Local energies for hard-core bosons on an open chain of seven sites

The bonds ⟨ij⟩ are 1–2, 2–3, 3–4, 4–5, 5–6, 6–7. N bosons, at most one to a site, have H = Σ [V nᵢnⱼ − t(bᵢ†bⱼ + bⱼ†bᵢ)]. Enclose the lowest eigenvalue E₀ for
  (a) N = 2; t = 1; V = 1
  (b) N = 2; t = 2; V = −1

Bounds are rounded outwards (lower ones down, upper ones up). Percentages come from the rounded numbers as printed.

(a) No off-diagonal element is positive, so by Perron–Frobenius some ground state is nonnegative and has every symmetry. Up to the site permutation (1 7)(2 6)(3 5), the amplitudes (with their weights) are ψ₁ on 1100000 (2), ψ₂ on 1010000 (2), ψ₃ on 1001000 (2), ψ₄ on 1000100 (2), ψ₅ on 1000010 (2), ψ₆ on 1000001 (1), ψ₇ on 0110000 (2), ψ₈ on 0101000 (2), ψ₉ on 0100100 (2), ψ₁₀ on 0100010 (1), ψ₁₁ on 0011000 (2), ψ₁₂ on 0010100 (1). The weight w counts the configurations that share an amplitude. H is symmetric for the squared norm Σ wψ², and ⟨H⟩ = Σ wψ(Hψ)/Σ wψ². On the amplitudes, H acts as
  (Hψ)₁ = ψ₁ − ψ₂
  (Hψ)₂ = −ψ₁ − ψ₃ − ψ₇
  (Hψ)₃ = −ψ₂ − ψ₄ − ψ₈
  (Hψ)₄ = −ψ₃ − ψ₅ − ψ₉
  (Hψ)₅ = −ψ₄ − ψ₆ − ψ₁₀
  (Hψ)₆ = −2ψ₅
  (Hψ)₇ = −ψ₂ + ψ₇ − ψ₈
  (Hψ)₈ = −ψ₃ − ψ₇ − ψ₉ − ψ₁₁
  (Hψ)₉ = −ψ₄ − ψ₈ − ψ₁₀ − ψ₁₂
  (Hψ)₁₀ = −2ψ₅ − 2ψ₉
  (Hψ)₁₁ = −ψ₈ + ψ₁₁ − ψ₁₂
  (Hψ)₁₂ = −2ψ₉ − 2ψ₁₁
The row sums are 0, −3, −3, −3, −3, −2, −1, −4, −4, −4, −1, −4, so E₀ ≥ −4 (Gershgorin).

For any positive ψ, the lowest level is a weighted average of the entry-by-entry ratios Hψ/ψ, as the overlap of ψ with that nonnegative ground state shows. So the least ratio is a lower bound (Barta), while ⟨H⟩ is an upper bound. ψ = (1, 2, 3, 4, 4, 3, 2, 4, 6, 6, 2, 5) gives Hψ = (−1, −6, −10, −13, −13, −8, −4, −13, −19, −20, −7, −16), with ratios of about −1, −3, −3.33, −3.25, −3.25, −2.67, −2, −3.25, −3.17, −3.33, −3.5, −3.2. The least gives E₀ ≥ −7/2 = −3.5, and ⟨H⟩ = (−2 − 24 − 60 − 104 − 104 − 24 − 16 − 104 − 228 − 120 − 28 − 80)/(2 + 8 + 18 + 32 + 32 + 9 + 8 + 32 + 72 + 36 + 8 + 25) = −149/47 ≤ −3.1702.

ψ = (2, 6, 10, 13, 13, 8, 5, 13, 19, 20, 7, 16) gives Hψ = (−4, −17, −32, −42, −41, −26, −14, −41, −62, −64, −22, −52), with ratios of about −2, −2.83, −3.2, −3.23, −3.15, −3.25, −2.8, −3.15, −3.26, −3.2, −3.14, −3.25. The least gives E₀ ≥ −62/19 ≥ −3.2632, and ⟨H⟩ = (−16 − 204 − 640 − 1092 − 1066 − 208 − 140 − 1066 − 2356 − 1280 − 308 − 832)/(8 + 72 + 200 + 338 + 338 + 64 + 50 + 338 + 722 + 400 + 98 + 256) = −2302/721 ≤ −3.1927.

Hence −3.2632 ≤ E₀ ≤ −3.1927, a gap of 2.2% of the trial energy's depth below the best unsymmetrized configuration (at 0). Numerically (uncertified) E₀ ≈ −3.1987, so the lower bound has 91% of the slack.

(b) Now
  (Hψ)₁ = −ψ₁ − 2ψ₂
  (Hψ)₂ = −2ψ₁ − 2ψ₃ − 2ψ₇
  (Hψ)₃ = −2ψ₂ − 2ψ₄ − 2ψ₈
  (Hψ)₄ = −2ψ₃ − 2ψ₅ − 2ψ₉
  (Hψ)₅ = −2ψ₄ − 2ψ₆ − 2ψ₁₀
  (Hψ)₆ = −4ψ₅
  (Hψ)₇ = −2ψ₂ − ψ₇ − 2ψ₈
  (Hψ)₈ = −2ψ₃ − 2ψ₇ − 2ψ₉ − 2ψ₁₁
  (Hψ)₉ = −2ψ₄ − 2ψ₈ − 2ψ₁₀ − 2ψ₁₂
  (Hψ)₁₀ = −4ψ₅ − 4ψ₉
  (Hψ)₁₁ = −2ψ₈ − ψ₁₁ − 2ψ₁₂
  (Hψ)₁₂ = −4ψ₉ − 4ψ₁₁
The row sums are −3, −6, −6, −6, −6, −4, −5, −8, −8, −8, −5, −8, so E₀ ≥ −8.

ψ = (1, 3, 4, 4, 4, 3, 3, 5, 6, 6, 4, 6) gives Hψ = (−7, −16, −24, −28, −26, −16, −19, −34, −42, −40, −26, −40), with ratios of about −7, −5.33, −6, −7, −6.5, −5.33, −6.33, −6.8, −7, −6.67, −6.5, −6.67. The least gives E₀ ≥ −7, and ⟨H⟩ = (−14 − 96 − 192 − 224 − 208 − 48 − 114 − 340 − 504 − 240 − 208 − 240)/(2 + 18 + 32 + 32 + 32 + 9 + 18 + 50 + 72 + 36 + 32 + 36) = −2428/369 ≤ −6.5799.

ψ = (2, 5, 8, 9, 8, 5, 6, 11, 14, 13, 9, 14) gives Hψ = (−12, −32, −50, −60, −54, −32, −38, −74, −94, −88, −59, −92), with ratios of about −6, −6.4, −6.25, −6.67, −6.75, −6.4, −6.33, −6.73, −6.71, −6.77, −6.56, −6.57. The least gives E₀ ≥ −88/13 ≥ −6.7693, and ⟨H⟩ = (−48 − 320 − 800 − 1080 − 864 − 160 − 456 − 1628 − 2632 − 1144 − 1062 − 1288)/(8 + 50 + 128 + 162 + 128 + 25 + 72 + 242 + 392 + 169 + 162 + 196) = −5741/867 ≤ −6.6216.

Hence −6.7693 ≤ E₀ ≤ −6.6216, a gap of 2.6% of the trial energy's depth below the best unsymmetrized configuration (at −1). Numerically E₀ ≈ −6.6288, so the lower bound has 95% of the slack.